A Jastrow factor for the transverse-field Ising model on a tree of six sites

Each site has a spin ½ with Pauli matrices X, Y, Z, and a string is a product of these. Enclose the lowest eigenvalue E₀ of
  (a) H = −2Z₁Z₂ − 2Z₂Z₃ − 2Z₃Z₄ − 2Z₃Z₅ − 2Z₅Z₆ − X₁ − X₂ − X₃ − X₄ − X₅ − X₆
  (b) H = 4Z₁Z₂ + 2Z₂Z₃ + 2Z₃Z₄ + 2Z₃Z₅ + 4Z₅Z₆ − 4X₁ − 4X₂ − 4X₃ − X₄ − 4X₅ − 4X₆

Bounds are rounded outwards (lower ones down, upper ones up). Percentages come from the rounded numbers as printed.

(a) Call a bond broken if its ZZ term is positive, and let ψ be the product of a factor x for each broken bond. No off-diagonal element of H is positive, so the least value of Hψ/ψ is a lower bound (Barta). Flipping a spin multiplies ψ by x for each of its bonds that breaks, and by 1/x for each that heals. Divide the size of each ZZ coupling into shares for its first and second site. Then Hψ/ψ is a sum over sites of a field term, the coefficient of X times those factors, and a bond term, the shares of the broken bonds minus those of the others. Each site can be minimized separately. Take
bond | x | shares of its two sites
1–2 | 2/5 | 5/4, 3/4
2–3 | 3/4 | 1, 1
3–4 | 1/3 | 3/4, 5/4
3–5 | 3/4 | 1, 1
5–6 | 2/5 | 3/4, 5/4
Each line names a site's bonds, and gives its field term plus its bond term for every pattern, in binary order with 1 for broken (00, 01, 10, 11 for two bonds):
  sites 1 (1–2) and 6 (5–6), x = (2/5), shares (5/4): −2/5 − 5/4, −5/2 + 5/4; least −33/20
  site 2 (1–2, 2–3), x = (2/5, 3/4), shares (3/4, 1): −3/10 − 7/4, −8/15 + 1/4, −15/8 − 1/4, −10/3 + 7/4; least −17/8
  site 3 (2–3, 3–4, 3–5), x = (3/4, 1/3, 3/4), shares (1, 3/4, 1): −3/16 − 11/4, −1/3 − 3/4, −27/16 − 5/4, −3 + 3/4, −1/3 − 3/4, −16/27 + 5/4, −3 + 3/4, −16/3 + 11/4; least −47/16
  site 4 (3–4), x = (1/3), shares (5/4): −1/3 − 5/4, −3 + 5/4; least −7/4
  site 5 (3–5, 5–6), x = (3/4, 2/5), shares (1, 3/4): −3/10 − 7/4, −15/8 − 1/4, −8/15 + 1/4, −10/3 + 7/4; least −17/8
So E₀ ≥ −33/20 − 17/8 − 47/16 − 7/4 − 17/8 − 33/20 = −12.2375.

For an upper bound, take these blocks side by side (unnormalized, with Z = 1 on ↑):
  4|↑⟩ + |↓⟩ on site 1, with ⟨X₁⟩ = 8/17, ⟨Z₁⟩ = 15/17
  7|↑↑↑⟩ + |↑↑↓⟩ + |↑↓↑⟩ + |↓↑↑⟩ on sites 2, 3 and 5, with ⟨X₂⟩ = ⟨X₃⟩ = ⟨X₅⟩ = 7/26, ⟨Z₂⟩ = ⟨Z₃⟩ = ⟨Z₅⟩ = 25/26, ⟨Z₂Z₃⟩ = ⟨Z₃Z₅⟩ = 12/13
  4|↑⟩ + |↓⟩ on site 4, with ⟨X₄⟩ = 8/17, ⟨Z₄⟩ = 15/17
  4|↑⟩ + |↓⟩ on site 6, with ⟨X₆⟩ = 8/17, ⟨Z₆⟩ = 15/17
A term's mean is the product of its parts' means in the blocks. This gives ⟨H⟩ = −2·(15/17)·(25/26) − 2·(12/13) − 2·(25/26)·(15/17) − 2·(12/13) − 2·(25/26)·(15/17) − 8/17 − 7/26 − 7/26 − 8/17 − 7/26 − 8/17 = −4863/442 ≤ −11.0022.

Hence −12.2375 ≤ E₀ ≤ −11.0022, a gap of 11% of the trial energy's depth below the spectrum's mean (at 0). Numerically (uncertified) E₀ ≈ −11.1078, so the lower bound has 91% of the slack.

(b) Take
bond | x | shares of its two sites
1–2 | 3/5 | 9/4, 7/4
2–3 | 6/7 | 5/4, 3/4
3–4 | 2/3 | 3/2, 1/2
3–5 | 6/7 | 1, 1
5–6 | 3/5 | 7/4, 9/4
The site terms are
  sites 1 (1–2) and 6 (5–6), x = (3/5), shares (9/4): −12/5 − 9/4, −20/3 + 9/4; least −93/20
  site 2 (1–2, 2–3), x = (3/5, 6/7), shares (7/4, 5/4): −72/35 − 3, −14/5 − 1/2, −40/7 + 1/2, −70/9 + 3; least −73/14
  site 3 (2–3, 3–4, 3–5), x = (6/7, 2/3, 6/7), shares (3/4, 3/2, 1): −96/49 − 13/4, −8/3 − 5/4, −216/49 − 1/4, −6 + 7/4, −8/3 − 7/4, −98/27 + 1/4, −6 + 5/4, −49/6 + 13/4; least −1021/196
  site 4 (3–4), x = (2/3), shares (1/2): −2/3 − 1/2, −3/2 + 1/2; least −7/6
  site 5 (3–5, 5–6), x = (6/7, 3/5), shares (1, 7/4): −72/35 − 11/4, −40/7 + 3/4, −14/5 − 3/4, −70/9 + 11/4; least −181/36
So E₀ ≥ −93/20 − 73/14 − 1021/196 − 7/6 − 181/36 − 93/20 ≥ −25.9180.

For an upper bound, start from the state with X₁ = X₂ = X₃ = X₄ = X₅ = X₆ = 1. With c = cos θ and s = sin θ, U = exp(iθG/2) has U†PU = cP + i·sPG if P anticommutes with G. Apply U in turn for
  G = Y₅Z₆, c₁ = 15/17, s₁ = −8/17
  G = Z₁Y₂, c₂ = 15/17, s₂ = −8/17
  G = Y₃Z₄, c₃ = 12/13, s₃ = −5/13
  G = Y₃Z₅, c₄ = 40/41, s₄ = −9/41
Only products of the fixed strings have nonzero means in the starting state, so ⟨Z₁Z₂⟩ = s₂ = −8/17, ⟨Z₂Z₃⟩ = 0, ⟨Z₃Z₄⟩ = s₃c₄ = −200/533, ⟨Z₃Z₅⟩ = c₃s₄ = −108/533, ⟨Z₅Z₆⟩ = s₁ = −8/17, ⟨X₁⟩ = ⟨X₂⟩ = c₂ = 15/17, ⟨X₃⟩ = c₃c₄ = 480/533, ⟨X₄⟩ = c₃ = 12/13, ⟨X₅⟩ = c₁c₄ = 600/697, ⟨X₆⟩ = c₁ = 15/17. This gives ⟨H⟩ = 4·(−8/17) + 2·(−200/533) + 2·(−108/533) + 4·(−8/17) − 4·(15/17) − 4·(15/17) − 4·(480/533) − 12/13 − 4·(600/697) − 4·(15/17) ≤ −23.4773.

Hence −25.9180 ≤ E₀ ≤ −23.4773, a gap of 10% of the trial energy's depth below the spectrum's mean (at 0). Numerically E₀ ≈ −23.9001, so the lower bound has 83% of the slack.